Lowest level of a polyomino of 13 squares with free and hard walls

· · A · · ·
B C D E F G
H I J K L M

In the union of these 13 unit squares, a particle has the energy ∫|∇ψ|² + ∮αψ², so that ∂ψ/∂n + αψ = 0 on the boundary. Here α = ∞ (hard, ψ = 0) along the top of BC and the top of A; and α = 0 (free, or Neumann) on every other wall. Bound the lowest eigenvalue λ, in the continuum. Then bound the probabilities of some well-occupied squares.

Bounds, including those on probabilities, are rounded outwards (lower ones down, upper ones up). Gaps and the probabilities' ranges come from the printed bounds.

Along a straight run of squares, the energy per unit probability is at least the lowest level of an interval with the same length and end coefficients.

direction | runs | length | α at the ends | level ≥
along x | A | 1 | 0, 0 | 0
along x | BCDEFG, HIJKLM | 6 | 0, 0 | 0
along y | ADJ | 3 | 0, ∞ | 0.2741
along y | BH, CI | 2 | 0, ∞ | 0.6168
along y | EK, FL, GM | 2 | 0, 0 | 0

No square's two runs are cheaper than E's, so slicing gives only λ ≥ 0.

From above, try a piecewise bilinear ψ with these corner values:

 ·  ·  0  0  ·  ·  ·
 0  0  0  5 11 14 15
 2  2  4  7 11 14 15
 2  3  5  8 11 14 15

Summed over A to M, ∫|∇ψ|² = (100 + 24 + 64 + 154 + 160 + 54 + 6 + 4 + 30 + 60 + 76 + 54 + 6)/6 = 132 and ∫ψ² = (100 + 48 + 112 + 652 + 2680 + 5652 + 7572 + 184 + 456 + 1326 + 3118 + 5652 + 7572)/36 = 2927/3. So λ ≤ 396/2927 ≤ 0.1353.

Hersch's method gives each shared edge its own number p, and adds p∫ψ² over that edge to the energy on one side and −p∫ψ² on the other, which changes nothing in total. Each square then separates into intervals with these Robin coefficients at their ends (α at walls), and λ is at least the lowest square's level. The table gives each interval's two coefficients and its ground state, with rounded constants and coordinates measured within the square, and adds up the exact levels, each rounded down.

square | x ends: ground state | y ends: ground state | level ≥
A | (0, 0): 1 | (−0.962, ∞): sin(0.336(1−y)) | 0.1131
B | (0, −0.425): cosh(0.702x) | (−0.789, ∞): sin(0.779(1−y)) | −0.4926 + 0.6069 = 0.1143
C | (0.425, −0.992): cosh(1.09x + 0.41) | (−0.519, ∞): sin(1.15(1−y)) | −1.1990 + 1.3117 = 0.1127
D | (0.992, −0.671): sinh(0.559x + 0.64) | (−0.218, 0.962): cos(0.652y + 0.32) | −0.3120 + 0.4256 = 0.1136
E | (0.671, −0.277): sin(0.429x + 0.57) | (−0.07, 0): cosh(0.268(1−y)) | 0.1837 − 0.0717 = 0.1120
F | (0.277, −0.118): cos(0.346x − 0.67) | (−0.007, 0): cosh(0.0838(1−y)) | 0.1199 − 0.0071 = 0.1128
G | (0.118, 0): cos(0.337(1−x)) | (−0.001, 0): cosh(0.0316(1−y)) | 0.1135 − 0.0011 = 0.1124
H | (0, −0.435): cosh(0.711x) | (0, 0.789): cos(0.787y) | −0.5061 + 0.6190 = 0.1129
I | (0.435, −0.525): cosh(0.573x + 1.0) | (0, 0.519): cos(0.664y) | −0.3281 + 0.4404 = 0.1123
J | (0.525, −0.406): sinh(0.301x + 0.65) | (0, 0.218): cos(0.451y) | −0.0906 + 0.2030 = 0.1124
K | (0.406, −0.256): sin(0.209x + 0.48) | (0, 0.07): cos(0.262y) | 0.0438 + 0.0683 = 0.1121
L | (0.256, −0.116): cos(0.325x − 0.67) | (0, 0.007): cos(0.0836y) | 0.1053 + 0.0069 = 0.1122
M | (0.116, 0): cos(0.334(1−x)) | (0, 0.001): cos(0.0316y) | 0.1116 + 0.0009 = 0.1125

Hence λ ≥ 0.1120, set by E. Subdividing tightens this. Each row below uses the optimal p on its grid for the lower bound, and Rayleigh–Ritz with piecewise biquadratic functions for the upper one. Graded parts grow as 1:3:5:… from both ends.

parts per side | numbers p | functions | lower | upper | gap/upper | time
1 | 17 | 63 | 0.1125 | 0.1261 | 11% | 9 ms
2 equal | 86 | 231 | 0.1165 | 0.1241 | 6.1% | 20 ms
4 graded | 380 | 879 | 0.1194 | 0.1227 | 2.7% | 50 ms
8 graded | 1592 | 3423 | 0.1208 | 0.1222 | 1.1% | 0.1 s
16 graded | 6512 | 13503 | 0.12145 | 0.12197 | 0.43% | 0.7 s

Add a potential ±v where the ground state has probability P. As a trial state it gives λ(±v) ≤ λ ± vP, so with λ ≤ 0.12197, Hersch's lower bounds on λ(+v) and λ(−v) confine P.

place | v | λ(+v) ≥ | λ(−v) ≥ | proved range of P | best trial state
M | 0.1 | 0.14110 | 0.10003 | 19.1% to 22.0% | 20.6%
G | 0.1 | 0.14099 | 0.10014 | 19.0% to 21.9% | 20.5%
L | 0.2 | 0.15239 | 0.08803 | 15.2% to 17.0% | 16.1%
F | 0.2 | 0.15166 | 0.08875 | 14.8% to 16.7% | 15.7%